A wire network of six cells at flux 3/10 per square

· · · 1 · · ·
· · · 1 · · ·
2 2 3 1 · 4 ·
2 5 · 1 1 1 6

Equal digits mark the unit squares of one cell, and thin wires follow the cells' outlines. With f = 3/10 flux quanta per square, bound the lowest eigenvalue λ of (−i d/ds − a)², where a is the vector potential along a wire and junctions are Kirchhoff. In a superconductor, λ sets the Little–Parks shift of Tc.

Bounds are rounded outwards (lower ones down, upper ones up). Percentages come from the printed bounds.

From the picture's lower left corner, the junctions are at A(2, 2), B(3, 2), C(2, 1), D(3, 1), E(5, 1), F(6, 1), G(1, 0), H(6, 0). A ring of length P whose flux is δ from an integer costs at least (2πδ/P)². Share out each wire's kinetic energy among rings:

cells enclosed | wires | P | flux | level | share | share×level ≥
3 | AB AC BD CD | 4 | 3/10 | 9π²/400 | 1/4 | 0.0555
4 | EF EF′ | 4 | 3/10 | 9π²/400 | 1/4 | 0.0555
5 | CG CG′ | 4 | 3/10 | 9π²/400 | 1/4 | 0.0555
6 | FH FH′ | 4 | 3/10 | 9π²/400 | 1/4 | 0.0555
1, 3, 4 | AB AC BE CD DH EF′ FH | 18 | 12/5 | 4π²/2025 | 1/4 | 0.0048
1, 3, 6 | AB AC BE CD DH EF FH′ | 18 | 12/5 | 4π²/2025 | 1/4 | 0.0048
1, 4, 6 | BD BE DH EF′ FH′ | 18 | 12/5 | 4π²/2025 | 1/2 | 0.0097
2, 3, 5 | AB AG BD CD CG | 10 | 3/2 | π²/100 | 1/4 | 0.0246

No wire's shares may exceed 1 in all, and each wire collects share×level from every ring through it. The phase θ is for later.

wire | cells beside it | ℓ | θ = 2πf∫x dy | share used | cost per probability
AB | 3 | 1 | 0 | 1 | 0.0555 + 0.0048 + 0.0048 + 0.0246 = 0.0897
AC | 2, 3 | 1 | −6π/5 | 3/4 | 0.0555 + 0.0048 + 0.0048 = 0.0651
AG | 2 | 5 | 0 | 1/4 | 0.0246
BD | 1, 3 | 1 | −9π/5 | 1 | 0.0555 + 0.0097 + 0.0246 = 0.0898
BE | 1 | 7 | −18π/5 | 1 | 0.0048 + 0.0048 + 0.0097 = 0.0193
CD | 3 | 1 | 0 | 1 | 0.0555 + 0.0048 + 0.0048 + 0.0246 = 0.0897
CG | 5 | 2 | −6π/5 | 1/2 | 0.0555 + 0.0246 = 0.0801
CG′ | 2, 5 | 2 | −3π/5 | 1/4 | 0.0555
DH | 1 | 4 | −9π/5 | 1 | 0.0048 + 0.0048 + 0.0097 = 0.0193
EF | 1, 4 | 1 | 0 | 1/2 | 0.0555 + 0.0048 = 0.0603
EF′ | 4 | 3 | −3π/5 | 1 | 0.0555 + 0.0048 + 0.0097 = 0.0700
FH | 1, 6 | 1 | −18π/5 | 1/2 | 0.0555 + 0.0048 = 0.0603
FH′ | 6 | 3 | −21π/5 | 1 | 0.0555 + 0.0048 + 0.0097 = 0.0700

The cheapest wire bounds the whole, so λ ≥ 0.0193, set by BE and DH. From above, London's trial state has constant modulus. If its phase winds (2, 1, 0, 0, 0, 0) times around the cells, its loop currents 2πj obey Kirchhoff's equations, with lengths as resistances and winding − flux as the source:

14j₁ − j₃ − j₄ − j₆ = 2 − 9/5
8j₂ − j₃ − 2j₅ = 1 − 9/10
−j₁ − j₂ + 4j₃ = −3/10
−j₁ + 4j₄ = −3/10
−2j₂ + 4j₅ = −3/10
−j₁ + 4j₆ = −3/10

Thus j ≈ (−0.00224, −0.01860, −0.08021, −0.07556, −0.08430, −0.07556), and Σj×(right side) ≈ 0.09238. Times 4π², over the total length 32, this gives λ ≤ 0.1140. The windings (3, 1, 0, 0, 0, 0) give the next-lowest value, 0.2017.

Solving on each wire gives an exact count. The levels below k² number Σ⌊kℓ/π⌋ plus the negative pivots of the Hermitian matrix with diagonal Σ cot kℓ and off-diagonals −Σexp(iθ)/sin kℓ.

Here every kℓ is below π, so only the pivots count.

k | pivots, A to H | count
0.2901 | 6.82, 4.41, 7.23, 2.82, 3.08, 4.78, 0.984, 0.0025 | 0
0.2902 | 6.82, 4.41, 7.23, 2.82, 3.08, 4.78, 0.980, −0.014 | 1

The count gives 0.084158 ≤ λ ≤ 0.084217. The rings reach 23% of that upper bound, and London's exceeds it by 35%.

The three methods at this and other fields:

flux f | rings' bound, best shares | λ | London's bound | windings
1/12 | 0.0204 | 0.0367 to 0.0368 | 0.0434 | (1, 0, 0, 0, 0, 0)
1/6 | 0.0184 | 0.0469 to 0.0470 | 0.0612 | (1, 1, 0, 0, 0, 0)
1/4 | 0.0343 | 0.0719 to 0.0721 | 0.0871 | (2, 1, 0, 0, 0, 0)
3/10 | 0.0194 | 0.084158 to 0.084217 | 0.114 | (2, 1, 0, 0, 0, 0)
1/3 | 0.0171 | 0.100 to 0.101 | 0.155 | (2, 1, 0, 0, 0, 0)
5/12 | 0.0461 | 0.115 to 0.116 | 0.254 | (3, 2, 0, 0, 0, 0)
1/2 | 0.0385 | 0.114 to 0.115 | 0.313 | (3, 2, 0, 0, 0, 1)